Testing eleven moments of four fermion modes

The c are fermion operators, and n = c†c. Does any state have these means?
  (a) ⟨n₁⟩ = 0.26, ⟨n₃⟩ = 0.58, ⟨n₄⟩ = 0.8, ⟨n₁n₃⟩ = 0.24, ⟨n₁n₄⟩ = 0.06, ⟨n₂n₄⟩ = 0, ⟨c†₁c₄⟩ = −0.36, ⟨n₁c†₂c₄⟩ = −0.16, ⟨n₃c†₁c₄⟩ = 0.04, ⟨n₃c†₂c₄⟩ = 0, ⟨n₄c†₁c₂⟩ = 0
  (b) ⟨n₁⟩ = 0.5, ⟨n₃⟩ = 0.4, ⟨n₄⟩ = 0.5, ⟨n₁n₃⟩ = 0, ⟨n₁n₄⟩ = 0.4, ⟨n₂n₄⟩ = 0.1, ⟨c†₁c₄⟩ = −0.1, ⟨n₁c†₂c₄⟩ = 0.2, ⟨n₃c†₁c₄⟩ = 0, ⟨n₃c†₂c₄⟩ = 0, ⟨n₄c†₁c₂⟩ = 0.2
  (c) ⟨n₁⟩ = 0.85, ⟨n₃⟩ = 0.55, ⟨n₄⟩ = 0.4, ⟨n₁n₃⟩ = 0.45, ⟨n₁n₄⟩ = 0.2, ⟨n₂n₄⟩ = 0.05, ⟨c†₁c₄⟩ = −0.05, ⟨n₁c†₂c₄⟩ = 0.2, ⟨n₃c†₁c₄⟩ = −0.15, ⟨n₃c†₂c₄⟩ = −0.05, ⟨n₄c†₁c₂⟩ = 0.2
  (d) ⟨n₁⟩ = 0.85, ⟨n₃⟩ = 0.4, ⟨n₄⟩ = 0.3, ⟨n₁n₃⟩ = 0.2, ⟨n₁n₄⟩ = 0.2, ⟨n₂n₄⟩ = 0.05, ⟨c†₁c₄⟩ = 0.15, ⟨n₁c†₂c₄⟩ = −0.3, ⟨n₃c†₁c₄⟩ = −0.1, ⟨n₃c†₂c₄⟩ = −0.05, ⟨n₄c†₁c₂⟩ = −0.1

(a) For A = x₁·n₁ + x₂·c†₁c₄ + x₃·c†₂c₄ + x₄·n₃ with real x, every state has ⟨A†A⟩ = xᵀMx ≥ 0 (the G condition). Here Mᵢⱼ is the real part of ⟨Oᵢ†Oⱼ⟩, for the operators O in A. The given means are real, so the adjoint of each operator has the same mean:
  M₁₁ = ⟨n₁⟩; M₁₂ = ⟨c†₁c₄⟩; M₁₃ = ⟨n₁c†₂c₄⟩; M₁₄ = ⟨n₁n₃⟩
  M₂₂ = ⟨n₄⟩ − ⟨n₁n₄⟩; M₂₃ = −⟨n₄c†₁c₂⟩; M₂₄ = ⟨n₃c†₁c₄⟩
  M₃₃ = ⟨n₄⟩ − ⟨n₂n₄⟩; M₃₄ = ⟨n₃c†₂c₄⟩
  M₄₄ = ⟨n₃⟩
With the given numbers, M = [[0.26, −0.36, −0.16, 0.24], [−0.36, 0.74, 0, 0.04], [−0.16, 0, 0.8, 0], [0.24, 0.04, 0, 0.58]]. No principal 2 × 2 minor is negative. Completing squares,
  50xᵀMx = (8/5)(−x₁ + 5x₃)² + (3/95)(19x₁ − 30x₂ + 20x₄)² + (1/3097)(163x₂ + 398x₄)² − (5669/163)x₄².

The squared forms are independent, so a negative coefficient makes xᵀMx negative for some x, and no state has these means. For example, A = 2n₁ − n₃ + c†₁c₄ demands 4⟨n₁⟩ + ⟨n₃⟩ + ⟨n₄⟩ + 4⟨c†₁c₄⟩ − 4⟨n₁n₃⟩ − ⟨n₁n₄⟩ − 2⟨n₃c†₁c₄⟩ ≥ 0, but 4·0.26 + 0.58 + 0.8 + 4·(−0.36) − 4·0.24 − 0.06 − 2·0.04 = −0.12.

(b) With the given numbers, M = [[0.5, −0.1, 0.2, 0], [−0.1, 0.1, −0.2, 0], [0.2, −0.2, 0.4, 0], [0, 0, 0, 0.4]]. Completing squares,
  10xᵀMx = 4x₄² + (−x₁ + x₂ − 2x₃)² + 4x₁².

No square has a negative coefficient, which proves nothing by itself. But the means are those of |1100⟩ + 2|1001⟩ + 2|0110⟩ + |0101⟩ (created in the order of the modes), of squared norm 10.

(c) With the given numbers, M = [[0.85, −0.05, 0.2, 0.45], [−0.05, 0.2, −0.2, −0.15], [0.2, −0.2, 0.35, −0.05], [0.45, −0.15, −0.05, 0.55]]. Completing squares,
  20xᵀMx = (1/4)(−x₁ + 4x₂ − 4x₃ − 3x₄)² + (1/3)(3x₁ + 3x₃ − 4x₄)² + (1/492)(147x₁ + 41x₄)² − (1237/41)x₁².

No state has these means: A = n₁ − n₃ − 2c†₁c₄ − c†₂c₄ demands ⟨n₁⟩ + ⟨n₃⟩ + 5⟨n₄⟩ − 4⟨c†₁c₄⟩ − 2⟨n₁n₃⟩ − 4⟨n₁n₄⟩ − ⟨n₂n₄⟩ − 2⟨n₁c†₂c₄⟩ + 4⟨n₃c†₁c₄⟩ + 2⟨n₃c†₂c₄⟩ − 4⟨n₄c†₁c₂⟩ ≥ 0, but 0.85 + 0.55 + 5·0.4 − 4·(−0.05) − 2·0.45 − 4·0.2 − 0.05 − 2·0.2 + 4·(−0.15) + 2·(−0.05) − 4·0.2 = −0.05.

(d) With the given numbers, M = [[0.85, 0.15, −0.3, 0.2], [0.15, 0.1, 0.1, −0.1], [−0.3, 0.1, 0.25, −0.05], [0.2, −0.1, −0.05, 0.4]]. Completing squares,
  20xᵀMx = (1/2)(3x₁ + 2x₂ + 2x₃ − 2x₄)² + (1/3)(−9x₁ + 3x₃ + x₄)² + (1/51)(30x₁ + 17x₄)² − (1093/34)x₁².

No state has these means: A = n₁ − n₃ − 2c†₁c₄ + c†₂c₄ demands ⟨n₁⟩ + ⟨n₃⟩ + 5⟨n₄⟩ − 4⟨c†₁c₄⟩ − 2⟨n₁n₃⟩ − 4⟨n₁n₄⟩ − ⟨n₂n₄⟩ + 2⟨n₁c†₂c₄⟩ + 4⟨n₃c†₁c₄⟩ − 2⟨n₃c†₂c₄⟩ + 4⟨n₄c†₁c₂⟩ ≥ 0, but 0.85 + 0.4 + 5·0.3 − 4·0.15 − 2·0.2 − 4·0.2 − 0.05 + 2·(−0.3) + 4·(−0.1) − 2·(−0.05) + 4·(−0.1) = −0.4.